Rabi model: bounds on ⟨σz⟩

A doublet (σz = ±1, σ₊ = σ₋† = |↑⟩⟨↓|) couples to an untruncated oscillator a. In units of a's quantum,
H = a†a + 2.5σz + 0.8(a + a†)(σ₊ + σ₋).
Enclose ⟨σz⟩ in the lowest of the states that H connects to |0,↓⟩ (no quanta).

Bounds are rounded outwards (lower ones down, upper ones up), and pivots are rounded down. Widths come from the printed numbers.

aσ₊ annihilates |0,↓⟩, and a†σ₊ and a†σ₋ alternately generate |0,↓⟩, |1,↑⟩, |2,↓⟩, |3,↑⟩, |4,↓⟩, …. In this chain d(n) = ⟨n|H|n⟩ and β(n) = ⟨n−1|H|n⟩², counting sites from 0.
|2j,↓⟩: d(2j) = 2j − 2.5, β(2j) = 0.64(2j).
|2j+1,↑⟩: d(2j+1) = (2j+1) + 2.5 = 2j + 3.5, β(2j+1) = 0.64(2j+1).
Thus d = −2.5, 3.5, −0.5, 5.5, 1.5, 7.5, 3.5, 9.5, … and β = 0, 0.64, 1.28, 1.92, 2.56, 3.2, 3.84, 4.48, ….

The lowest state is a trial state for H + εσz, whose lowest level therefore obeys E(ε) ≤ E(0) + ε⟨σz⟩. So E(0) is needed from above, and E(±ε) from below. The state ψ = (200, −29, 18, −3) has Σψ² = 41174 and Σdψ² = −100000 + 2943.5 − 162 + 49.5 = −97169, and the links subtract 2(5800√0.64 + 522√1.28 + 54√1.92) ≥ 10610.8, so ⟨H⟩ ≤ (−97169 − 10610.8)/41174 ≤ −2.6176. Its own value of σz, (−40000 + 841 − 324 + 9)/41174 ≈ −0.959, is no bound.

For ε = 0.05, d(2j) = 2j − 2.55 and d(2j+1) = 2j + 3.55. For any weight q > 0, a link can lower the energy by at most qψ(n)² + (β/q)ψ(n−1)², by a completed square. So H ≥ diag R, with R(n) = d(n) − q(n) − β(n+1)/q(n+1) and q(0) = 0. The weights q(2j) = 0.64(2j) and q(2j+1) = 0.8(2j+1) give
R(2j) = 2j − 2.55 − 0.64(2j) − 0.8 = 0.72j − 3.35,
R(2j+1) = 2j + 3.55 − 0.8(2j+1) − 1 = 0.4j + 1.75.
Beyond site 3, R(n) ≥ R(4) = −1.91 ≥ x = −2.666, so there the pivots of H − x, eliminated inwards by p(n) = d(n) − x − β(n+1)/p(n+1), are at least q(n). From q(4) = 2.56, rounding down:
p(3): 8.216 − 2.56/2.56 → 7.216
p(2): 2.116 − 1.92/7.216 → 1.8499
p(1): 6.216 − 1.28/1.8499 → 5.524
p(0): 0.116 − 0.64/5.524 → 0.0001
All are positive, so E(0.05) ≥ −2.666.

For ε = −0.05, d(2j) = 2j − 2.45 and d(2j+1) = 2j + 3.45. The same q gives R(2j) = 0.72j − 3.25 and R(2j+1) = 0.4j + 1.65. Beyond site 3, R(n) ≥ R(4) = −1.81 ≥ x = −2.5703, and from q(4) = 2.56:
p(3): 8.0203 − 2.56/2.56 → 7.0203
p(2): 2.1203 − 1.92/7.0203 → 1.8468
p(1): 6.0203 − 1.28/1.8468 → 5.3272
p(0): 0.1203 − 0.64/5.3272 → 0.0001
So E(−0.05) ≥ −2.5703.

Hence ⟨σz⟩ ≥ (−2.666 + 2.6176)/0.05 = −0.968 and ⟨σz⟩ ≤ (−2.6176 + 2.5703)/0.05 = −0.946. With more digits in the energies:
last site kept | ε | lower | upper | width/range of σz
1 | ±0.1 | −1.16 | −0.75 | 0.21
1 | ±0.01 | −2.96 | 1.06 | 2.0
1 | ±0.001 | −21.0 | 19.1 | 20
3 | ±0.1 | −0.9613 | −0.9530 | 0.0042
3 | ±0.01 | −0.984 | −0.931 | 0.027
3 | ±0.001 | −1.22 | −0.69 | 0.27
8 | ±0.1 | −0.9588 | −0.9557 | 0.0016
8 | ±0.01 | −0.95746 | −0.95715 | 1.6e-4
8 | ±0.001 | −0.957321 | −0.957289 | 1.6e-5

The curvature −E″(0) ≈ 0.030 adds about 0.030|ε| to the width at small ε, while errors in the energies are divided by |ε|. From the row with last site 8 and ε = ±0.001, −0.957321 ≤ ⟨σz⟩ ≤ −0.957289.